Four particles with a power-law potential: the lowest level of each permutation symmetry

Four particles of equal mass move in the three-dimensional continuum at zero total momentum, with H = Σpᵢ²/2m + Σv(rᵢⱼ) over 6 pairs and v(r) = r³. Units are ħ = m = 1. Functions of their positions are sorted by Young diagrams, from the symmetric [4] to the antisymmetric [1,1,1,1]. Bound the bottom E of the spectrum for each diagram. Which orderings follow?

Bounds and ranges are rounded outwards (lower ends down, upper ends up). Gaps come from the printed numbers.

Pairs. At zero total momentum H is the sum over pairs of ap² + v with a = 2/4 (Hall–Post), so an even pair is above that operator's lowest even level, and an odd pair above its lowest odd one. These are at least 2.276 and 4.085. On average, even pairs outnumber odd ones by the diagram's content, Σ(column − row).
Stars. H is also half the sum, over each choice of a central particle, of the others moving independently around it in ap² + v with a = 1/3 (Lévy-Leblond). They must fill its levels as if each column of the diagram were one kind of fermion. Let Fₙ be the sum of the lowest n states; labels such as 1p count the levels within a partial wave. A column of length n then contributes [(4 − n)Fₙ + nFₙ₋₁]/2. The lowest states are at or above 1.784 (1s) and 3.202 (1p ×3).
diagram | content | even, odd pairs | pairs: E ≥
[4] | 6 | 6, 0 | 13.65
[3,1] | 2 | 4, 2 | 17.27
[2,2] | 0 | 3, 3 | 19.08
[2,1,1] | −2 | 2, 4 | 20.89
[1,1,1,1] | −6 | 0, 6 | 24.51
Stars beat pairs for none of these; for [1,1,1,1] they give 2 F₃ ≥ 16.37.

Upper bounds come from one determinant for each column, a product that has exactly that symmetry because the columns fill nested sets of oscillator orbitals, the lowest being exp(−r²/2s), filled in the order x, y, z, xx, xy, xz, yy, …. With Q quanta, their internal kinetic energy is (Q + 4.5)/2s, and their potential energy is a sum of Talmi integrals Iₖ, the means of v in the densities r²ᵏ exp(−r²/2s). As v is convex in r², any tangent α + λr² lies below it, and that solvable problem bounds E from the same side (envelope theory). The gap to the best lower bound is relative to the trial state's kinetic energy.
diagram | Q | ⟨V⟩ | s | E ≤ | envelope: E ≥ | gap
[4] | 0 | 6I₀ | 0.274 | 13.71 | 12.62 | 0.73%
[3,1] | 1 | 4I₀ + 2I₁ | 0.264 | 17.35 | 16.05 | 0.77%
[2,2] | 2 | (11/4)I₀ + (5/2)I₁ + (3/4)I₂ | 0.257 | 21.09 | 19.62 | 12%
[2,1,1] | 2 | 2I₀ + 4I₁ | 0.258 | 20.97 | 19.62 | 0.64%
[1,1,1,1] | 3 | 6I₁ | 0.254 | 24.57 | 23.29 | 0.41%

What follows. The bounds order 9 of the 10 pairs of diagrams, through chains of these steps: [4] is below [3,1]; [3,1] is below [2,2] and [2,1,1]; [2,2] and [2,1,1] are below [1,1,1,1]. The step from [4] to [3,1] costs between 3.56 and 3.70.